Checking a proposed bound for the Majorana–Hubbard model on a sawtooth ring of four triangles

The γᵢ are Hermitian, with γᵢγⱼ + γⱼγᵢ = 2δᵢⱼ, and act on 16 states, of both fermion parities. A string is a Hermitian product such as iγ₁γ₂, and squares to 1. A bound on the lowest eigenvalue E₀ is claimed by adding the numbered lines. Is the proof sound, and is the claim true?
  (a) H = 3iγ₁γ₂ + iγ₁γ₃ + iγ₁γ₇ + 3iγ₁γ₈ + 3iγ₂γ₃ + 3iγ₃γ₄ + iγ₃γ₅ + 3iγ₄γ₅ + 3iγ₅γ₆ + iγ₅γ₇ + 3iγ₆γ₇ + 3iγ₇γ₈ + 2γ₁γ₃γ₅γ₇
    (1) iγ₁γ₇ + iγ₃γ₅ + 2γ₁γ₃γ₅γ₇ ≥ −2, as the strings commute, and their product keeps the three terms from all being negative
    (2) 3iγ₁γ₂ + iγ₁γ₃ + 3iγ₂γ₃ ≥ −√19, as these anticommute
    (3) 3iγ₃γ₄ + 3iγ₄γ₅ ≥ −3√2, as these anticommute
    (4) 3iγ₅γ₆ + iγ₅γ₇ + 3iγ₆γ₇ ≥ −√19, as these anticommute
    (5) 3iγ₁γ₈ + 3iγ₇γ₈ ≥ −3√2, as these anticommute
    Claim: E₀ ≥ −2 − 6√2 − 2√19
  (b) H = −2iγ₁γ₂ + 2iγ₁γ₃ + 2iγ₁γ₇ − 2iγ₁γ₈ − 2iγ₂γ₃ − 2iγ₃γ₄ + 2iγ₃γ₅ − 2iγ₄γ₅ − 2iγ₅γ₆ + 2iγ₅γ₇ − 2iγ₆γ₇ − 2iγ₇γ₈ + 3γ₁γ₃γ₅γ₇
    (1) 2iγ₁γ₃ + 2iγ₅γ₇ + 3γ₁γ₃γ₅γ₇ ≥ −3, as one term is frustrated
    (2) −2iγ₁γ₂ − 2iγ₂γ₃ ≥ −2√2, as these anticommute
    (3) −2iγ₃γ₄ + 2iγ₃γ₅ − 2iγ₄γ₅ ≥ −2√3, as these anticommute
    (4) −2iγ₅γ₆ − 2iγ₆γ₇ ≥ −2√2, as these anticommute
    (5) 2iγ₁γ₇ − 2iγ₁γ₈ − 2iγ₇γ₈ ≥ −2√3, as these anticommute
    Claim: E₀ ≥ −3 − 4√2 − 4√3

Proved bounds are rounded outwards (lower ones down, upper ones up). Percentages come from the rounded numbers as printed.

(a) Line by line:
(1) (iγ₁γ₇)(iγ₃γ₅) = −γ₁γ₃γ₅γ₇, so when the first two terms are negative the third is negative too. The least value is −4, not −2.
(2) (3iγ₁γ₂ + iγ₁γ₃ + 3iγ₂γ₃)² = 19, so the minimum is −√19.
(3) (3iγ₃γ₄ + 3iγ₄γ₅)² = 18, so the minimum is −3√2.
(4) (3iγ₅γ₆ + iγ₅γ₇ + 3iγ₆γ₇)² = 19, so the minimum is −√19.
(5) (3iγ₁γ₈ + 3iγ₇γ₈)² = 18, so the minimum is −3√2.
The left sides add up to H. With line (1) corrected, the argument proves only E₀ ≥ −4 − √19 − 3√2 − √19 − 3√2 = −4 − 6√2 − 2√19 ≥ −21.2031, against the claimed −2 − 6√2 − 2√19 ≈ −19.2031.

For an upper bound, start from the state with iγ₁γ₂ = iγ₃γ₄ = iγ₅γ₆ = iγ₇γ₈ = −1. With c = cos θ and s = sin θ, U = exp(iθG/2) has U†PU = cP + i·sPG if P anticommutes with G. Apply U in turn for
  G = iγ₂γ₈, c₁ = 15/17, s₁ = 8/17
  G = iγ₂γ₄, c₂ = 15/17, s₂ = 8/17
  G = iγ₄γ₆, c₃ = 4/5, s₃ = 3/5
  G = iγ₆γ₈, c₄ = 12/13, s₄ = 5/13
Only products of the fixed strings have nonzero means in the starting state, so ⟨iγ₁γ₂⟩ = −c₁c₂ = −225/289, ⟨iγ₁γ₃⟩ = ⟨iγ₁γ₇⟩ = ⟨iγ₃γ₅⟩ = ⟨iγ₅γ₇⟩ = ⟨γ₁γ₃γ₅γ₇⟩ = 0, ⟨iγ₁γ₈⟩ = −s₁c₄ − c₁s₂s₃s₄ = −1992/3757, ⟨iγ₂γ₃⟩ = −s₂ = −8/17, ⟨iγ₃γ₄⟩ = −c₂c₃ = −12/17, ⟨iγ₄γ₅⟩ = −s₃ = −3/5, ⟨iγ₅γ₆⟩ = −c₃c₄ = −48/65, ⟨iγ₆γ₇⟩ = −s₁s₂s₃c₄ − c₁s₄ = −8679/18785, ⟨iγ₇γ₈⟩ = −c₁c₄ + s₁s₂s₃s₄ = −2868/3757. This gives ⟨H⟩ = 3·(−225/289) + 3·(−1992/3757) + 3·(−8/17) + 3·(−12/17) + 3·(−3/5) + 3·(−48/65) + 3·(−8679/18785) + 3·(−2868/3757) ≤ −15.1472. That does not contradict the claim.

On any set of mutually anticommuting strings P, Σ⟨P⟩² ≤ 1, because the operator Σ⟨P⟩P has the mean Σ⟨P⟩² and squares to that same number. These inequalities can be added with weights. The weighted sets
  1 × {iγ₁γ₃, iγ₂γ₃, iγ₃γ₄, iγ₃γ₅}
  1 × {iγ₃γ₅, iγ₄γ₅, iγ₅γ₆, iγ₅γ₇}
  1 × {iγ₁γ₂, iγ₂γ₃, γ₁γ₃γ₅γ₇}
  1 × {iγ₃γ₄, iγ₄γ₅, γ₁γ₃γ₅γ₇}
  1 × {iγ₅γ₆, iγ₆γ₇, γ₁γ₃γ₅γ₇}
  1 × {iγ₁γ₂, iγ₁γ₃, iγ₁γ₇, iγ₁γ₈}
  1 × {iγ₁γ₇, iγ₅γ₇, iγ₆γ₇, iγ₇γ₈}
  1 × {iγ₁γ₈, iγ₇γ₈, γ₁γ₃γ₅γ₇}
add up to 2⟨iγ₁γ₂⟩² + 2⟨iγ₁γ₃⟩² + 2⟨iγ₁γ₇⟩² + 2⟨iγ₁γ₈⟩² + 2⟨iγ₂γ₃⟩² + 2⟨iγ₃γ₄⟩² + 2⟨iγ₃γ₅⟩² + 2⟨iγ₄γ₅⟩² + 2⟨iγ₅γ₆⟩² + 2⟨iγ₅γ₇⟩² + 2⟨iγ₆γ₇⟩² + 2⟨iγ₇γ₈⟩² + 4⟨γ₁γ₃γ₅γ₇⟩² ≤ 8. By Cauchy–Schwarz, with each squared coupling divided by its coefficient in that sum,
  ⟨H⟩² ≤ 8·(9/2 + 1/2 + 1/2 + 9/2 + 9/2 + 9/2 + 1/2 + 9/2 + 9/2 + 1/2 + 9/2 + 9/2 + 4/4) = 312,
so E₀ ≥ −2√78 ≥ −17.6636. The claim is true, though its proof was not sound.

Hence −17.6636 ≤ E₀ ≤ −15.1472, a gap of 17% of the trial energy's depth below the spectrum's mean (at 0). Numerically (uncertified) E₀ ≈ −16.1889, so the lower bound has 59% of the slack.

(b) Line by line:
(1) (iγ₁γ₃)(iγ₅γ₇) = −γ₁γ₃γ₅γ₇, so when the first two terms are negative the third is negative too. The least value is −7, not −3.
(2) (−2iγ₁γ₂ − 2iγ₂γ₃)² = 8, so the minimum is −2√2.
(3) (−2iγ₃γ₄ + 2iγ₃γ₅ − 2iγ₄γ₅)² = 12, so the minimum is −2√3.
(4) (−2iγ₅γ₆ − 2iγ₆γ₇)² = 8, so the minimum is −2√2.
(5) (2iγ₁γ₇ − 2iγ₁γ₈ − 2iγ₇γ₈)² = 12, so the minimum is −2√3.
The left sides add up to H. With line (1) corrected, the argument proves only E₀ ≥ −7 − 2√2 − 2√3 − 2√2 − 2√3 = −7 − 4√2 − 4√3 ≥ −19.5851, against the claimed −3 − 4√2 − 4√3 ≈ −15.5851.

For an upper bound, start from the uniform mixture with iγ₂γ₃ = iγ₅γ₆ = 1, iγ₁γ₇ = −1. Apply U in turn for
  G = iγ₂γ₅, c₁ = 3/5, s₁ = 4/5
  G = iγ₁γ₅, c₂ = 4/5, s₂ = 3/5
  G = iγ₁γ₆, c₃ = 15/17, s₃ = −8/17
  G = iγ₄γ₆, c₄ = 4/5, s₄ = 3/5
Then ⟨iγ₁γ₂⟩ = −s₁s₃ = 32/85, ⟨iγ₁γ₃⟩ = −s₁s₂c₃ = −36/85, ⟨iγ₁γ₇⟩ = −c₂c₃ = −12/17, ⟨iγ₁γ₈⟩ = ⟨iγ₇γ₈⟩ = 0, ⟨iγ₂γ₃⟩ = c₁ = 3/5, ⟨iγ₃γ₄⟩ = −s₁s₂s₃s₄ = 288/2125, ⟨iγ₃γ₅⟩ = −s₁c₂ = −16/25, ⟨iγ₄γ₅⟩ = c₁c₂c₃s₄ = 108/425, ⟨iγ₅γ₆⟩ = c₁c₂c₃c₄ = 144/425, ⟨iγ₅γ₇⟩ = −s₂ = −3/5, ⟨iγ₆γ₇⟩ = −c₂s₃c₄ = 128/425, ⟨γ₁γ₃γ₅γ₇⟩ = −s₁c₃ = −12/17. This gives ⟨H⟩ = −2·(32/85) + 2·(−36/85) + 2·(−12/17) − 2·(3/5) − 2·(288/2125) + 2·(−16/25) − 2·(108/425) − 2·(144/425) + 2·(−3/5) − 2·(128/425) + 3·(−12/17) ≤ −10.8687. That does not contradict the claim.

The weighted sets
  2 × {iγ₁γ₃, iγ₂γ₃, iγ₃γ₄, iγ₃γ₅}
  2 × {iγ₃γ₅, iγ₄γ₅, iγ₅γ₆, iγ₅γ₇}
  1 × {iγ₁γ₂, iγ₂γ₃, γ₁γ₃γ₅γ₇}
  1 × {iγ₃γ₄, iγ₄γ₅, γ₁γ₃γ₅γ₇}
  1 × {iγ₅γ₆, iγ₆γ₇, γ₁γ₃γ₅γ₇}
  2 × {iγ₁γ₂, iγ₁γ₃, iγ₁γ₇, iγ₁γ₈}
  2 × {iγ₁γ₇, iγ₅γ₇, iγ₆γ₇, iγ₇γ₈}
  1 × {iγ₁γ₈, iγ₇γ₈, γ₁γ₃γ₅γ₇}
add up to 3⟨iγ₁γ₂⟩² + 4⟨iγ₁γ₃⟩² + 4⟨iγ₁γ₇⟩² + 3⟨iγ₁γ₈⟩² + 3⟨iγ₂γ₃⟩² + 3⟨iγ₃γ₄⟩² + 4⟨iγ₃γ₅⟩² + 3⟨iγ₄γ₅⟩² + 3⟨iγ₅γ₆⟩² + 4⟨iγ₅γ₇⟩² + 3⟨iγ₆γ₇⟩² + 3⟨iγ₇γ₈⟩² + 4⟨γ₁γ₃γ₅γ₇⟩² ≤ 12. By Cauchy–Schwarz,
  ⟨H⟩² ≤ 12·(4/3 + 4/4 + 4/4 + 4/3 + 4/3 + 4/3 + 4/4 + 4/3 + 4/3 + 4/4 + 4/3 + 4/3 + 9/4) = 203,
so E₀ ≥ −√203 ≥ −14.2479. The claim is true, though its proof was not sound.

Hence −14.2479 ≤ E₀ ≤ −10.8687, a gap of 31% of the trial energy's depth below the spectrum's mean (at 0). Numerically E₀ ≈ −13.2452, so the upper bound has 70% of the slack.